Stability against breakup of charges (+2, −2, +3, −3) of masses (10, 1.5, 1, 1) in a plane

Four point charges move in a continuous plane, with H = Σ pᵢ²/2mᵢ + Σᵢ<ⱼ qᵢqⱼ/rᵢⱼ and ħ = 1. Particles 1 to 4 have charges +2, −2, +3, −3 and masses 10, 1.5, 1, 1. E is the bottom of the spectrum, at zero total momentum. Labels such as 12 name groups of particles. Is there a bound state, and by how much?

All bounds are rounded outwards (lower ones down, upper ones up), with T and the required −V rounded up. Percentages come from the printed numbers and, except the first trial function's, are rounded down.

By the HVZ theorem the continuum starts at the lowest breakup into two fragments. A trial energy proves binding only against lower bounds on those. A fragment with no attraction counts as 0, and a pair with attraction −g/r and ν = 1/mᵢ + 1/mⱼ has −2g²/ν. Triples are bounded below by a verified local energy (Barta) or by their pairs. Upper bounds come from Gaussians or from their own breakups. Rounded outwards:
12: g = 4, ν = 23/30, energy [−41.740, −41.739]
14: g = 6, ν = 1.1, energy [−65.455, −65.454]
23: g = 6, ν = 5/3, energy −43.2
34: g = 9, ν = 2, energy −81
123: [−44.174, −43.573], at least 0.86% below its pair 23
124: [−65.556, −65.454], not shown to be below its pair 14
134: [−93.855, −93.020], at least 14% below its pair 34
234: [−82.888, −82.328], at least 1.6% below its pair 34

The breakups are:
fragments | their charges | energy
12 + 34 | 0, 0 | [−122.740, −122.739]
14 + 23 | −1, +1 | [−108.655, −108.654]
134 + 2 | +2, −2 | [−93.855, −93.020]
234 + 1 | −2, +2 | [−82.888, −82.328]
124 + 3 | −3, +3 | [−65.556, −65.454]
123 + 4 | +3, −3 | [−44.174, −43.573]
13 + 24 | +5, −5 | 0
The lowest is 12 + 34.

A first trial function is exp(−Σ aᵢⱼrᵢⱼ²), with a₁₂ = 43, a₁₄ = 0.31, a₂₃ = 0.14, a₃₄ = 32 and the rest zero. Its kinetic energy is Σaν ≈ (43 × 23/30 + 0.31 × 1.1 + 0.14 × 5/3 + 32 × 2) ≈ 97.5. Each ⟨1/r⟩ is √(2π/Ω), where Ω is the pair's resistance in a network of conductances aᵢⱼ: Ω₁₂ = 0.02320, Ω₁₃ = 2.239, Ω₁₄ = 2.227, Ω₂₃ = 2.248, Ω₂₄ = 2.236, Ω₃₄ = 0.03116. The potential energy is −4 × 16.46 + 6 × 1.675 − 6 × 1.680 − 6 × 1.672 + 6 × 1.676 − 9 × 14.20 ≈ −193.6. The total, about −96.1, is 22% short of −122.740.

Sums of such Gaussians, with every aᵢⱼ locally optimized as a random search adds terms, under a growing cap on their widths, give in ball arithmetic the upper bounds U. Margins are relative, and rounded down.
Gaussians | U | margin below −122.740 | seconds
1 | −96.3 | −21.6% | 0.05
3 | −116.1 | −5.41% | 0.2
8 | −121.9 | −0.685% | 0.6
20 | −130.348 | 6.19% | 1.4
60 | −131.868 | 7.43% | 3.2
200 | −132.050 | 7.58% | 11

U first passes −122.740 with 20 Gaussians. The system is bound, by at least 9.31. A separate splitting of H into triples gives E ≥ −157.93, so the binding energy is at most 35.2.

In the last trial state (⟨1/r⟩ is rounded so as to raise the energy, and ⟨r⟩ is uncertified):
pairs | qᵢqⱼ | ⟨1/r⟩ | ⟨r⟩ | ⟨r⟩ of the pair alone
12 | −4 | 16.175 | 0.127 | 0.0958
13 | +6 | 8.6447 | 0.177 | –
14 | −6 | 15.637 | 0.140 | 0.0917
23 | −6 | 11.254 | 0.175 | 0.139
24 | +6 | 8.1804 | 0.192 | –
34 | −9 | 15.444 | 0.132 | 0.111
Its potential energy is thus V ≤ −264.09, and its kinetic energy is found to be T ≤ 65.301/m₁ + 42.646/m₂ + 41.332/m₃ + 55.759/m₄. For other masses the same state, best dilated, gives E ≤ −V²/(4T). That proves binding if it's below each breakup whose fragments don't have opposite charges, since a 1/r tail binds any that do. For example:
change | T | E ≤ | those breakups ≥ | verdict
m₁ × 0.8 | 133.69 | −130.42 | −121.43 (12 + 34) | bound
m₁ × 1.25 | 130.75 | −133.35 | −123.86 (12 + 34) | bound
m₂ × 0.8 | 139.16 | −125.29 | −115.29 (12 + 34) | bound
m₂ × 1.25 | 126.37 | −137.97 | −131.53 (12 + 34) | bound
m₃ × 0.8 | 142.39 | −122.45 | −113.74 (12 + 34) | bound
m₃ × 1.25 | 123.79 | −140.85 | −131.74 (12 + 34) | bound
m₄ × 0.8 | 146.00 | −119.42 | −113.74 (12 + 34) | bound
m₄ × 1.25 | 120.90 | −144.21 | −131.74 (12 + 34) | bound
At the original masses it's enough that −V ≥ 254.63 > √(4 × 132.06 × 122.740). The repulsions add up to at most 101.0 and can only raise thresholds, so they could all be 9.3% stronger.